C–H stretches of dibromo(methyl)borane with 2 quanta

In dibromo(methyl)borane (SMILES CB(Br)Br), take 3 C–H bonds that share their C atom, and no other motion. With Δrᵢ a bond's extension and Morse parameters a = (1.92, 1.93, 1.93) Å⁻¹, let xᵢ = aᵢΔrᵢ ∈ ℝ, pᵢ = −i∂/∂xᵢ and yᵢ = 1 − exp(−xᵢ). Masses, angles and B3LYP/def2-SVP force constants, rounded, give in cm⁻¹

H = 66.8p₁² + 67.5(p₂² + p₃²) − 3.37(p₁p₂ + p₁p₃) − 2.82p₂p₃ + 36800y₁² + 35200(y₂² + y₃²) + 190(y₁y₂ + y₁y₃) + 310y₂y₃.

With eigenvalues E₀ ≤ E₁ ≤ … counted by multiplicity, enclose the cluster E₄ to E₉, in which the bonds share 2 quanta. All claims are about this model, not about experiment.

Bounds, including derived ones and the highest Ritz value, are rounded outwards (lower ones down, upper ones up), and the fraction paid for each cross term is rounded up. Percentages come from the printed numbers.

Uncoupled, the Morse levels are 3135.755(v + ½) − 66.8(v + ½)² for bond 1 and 3082.856(v + ½) − 67.5(v + ½)² for bonds 2, 3. In products of those states the cluster's diagonal energies are 10472.0 for |200⟩; 10551.8 for |110⟩, |101⟩; 10362.3 for |020⟩, |002⟩; 10497.9 for |011⟩. Moving one quantum gives elements such as ⟨200|H|110⟩ = −44.6, ⟨110|H|101⟩ = −23.7, ⟨110|H|011⟩ = −32.6 and ⟨020|H|011⟩ = −32.4; for harmonic bonds 1 and 2 with a single quantum it would be −1.685·23.15 + 95/23.15 = −34.9, where 23.15 is the geometric mean of √(36800/66.8) and √(35200/67.5). The eigenvalues of this block are the usual local-mode estimate, and are not bounds.

To count levels, pay for each cross term out of its two squares (2|ab| ≤ a² + b²). That leaves (0.948, 0.953, 0.953) of the pᵢ² terms and (0.994, 0.992, 0.992) of the yᵢ² terms, so H is at least a sum of Morse oscillators with levels 3043.964(v + ½) − 63.3264(v + ½)² for bond 1 and 2997.475(v + ½) − 64.3275(v + ½)² for bonds 2, 3. It gives E₄ ≥ 10080.4, which is 245 too low. But it has just 10 states with at most 2 quanta, and the lowest of the others, |003⟩, proves E₁₀ ≥ 12691.9.

That is 2104 above the highest Ritz value in those 10 products, 10588.18, so Temple's inequality, with that Ritz vector's variance, gives E₉ ≥ 10583.57. For the other levels it would divide by spacings inside the cluster. Lehmann's method needs only the outer gap: if (H − λ)(H − 12691.9) is negative on a j-dimensional space, then E_(10−j) > λ. The table gives the distance between Lehmann's and Ritz's bounds before rounding, for three levels and for the widest in the cluster, which is also given relative to the cluster's spread of 261.

quanta in the basis | functions | E₀ | E₄ | E₉ | widest | widest/spread | time
≤ 2 | 10 | 0.055 | 6.8 | 4.6 | 6.8 | 2.6% | 50 ms
≤ 4 | 35 | 0.00045 | 0.98 | 0.49 | 0.98 | 0.38% | 60 ms
≤ 6 | 84 | 7.9×10⁻⁶ | 0.012 | 0.0084 | 0.012 | 0.0046% | 100 ms
≤ 8 | 165 | 4.6×10⁻⁷ | 0.00033 | 0.00023 | 0.00033 | 0.00013% | 400 ms

The best enclosures are 4599.77840 ≤ E₀ ≤ 4599.77841 and the following. The last column is the Ritz state's weight on products with all quanta in one bond, uncertified.

level | enclosure | block's eigenvalue | which is | weight
E₄ | [10325.3203, 10325.3207] | 10327.92 | too high | 0.79
E₅ | [10352.3130, 10352.3134] | 10354.33 | too high | 0.96
E₆ | [10435.6354, 10435.6358] | 10437.99 | too high | 0.79
E₇ | [10503.7100, 10503.7103] | 10505.30 | too high | 0.22
E₈ | [10583.0110, 10583.0114] | 10584.52 | too high | 0.04
E₉ | [10586.4980, 10586.4983] | 10587.99 | too high | 0.20

The same calculation encloses the lower clusters. The lowest 3 levels of a cluster span [121.62, 121.63] with 1 quantum and [110.31, 110.32] with 2. So for these C–H bonds the span provably shrinks from 1 to 2 quanta.

Gaps and ratios use the printed bounds unless stated. Intermediate decimals and uncertified values are each rounded from full precision.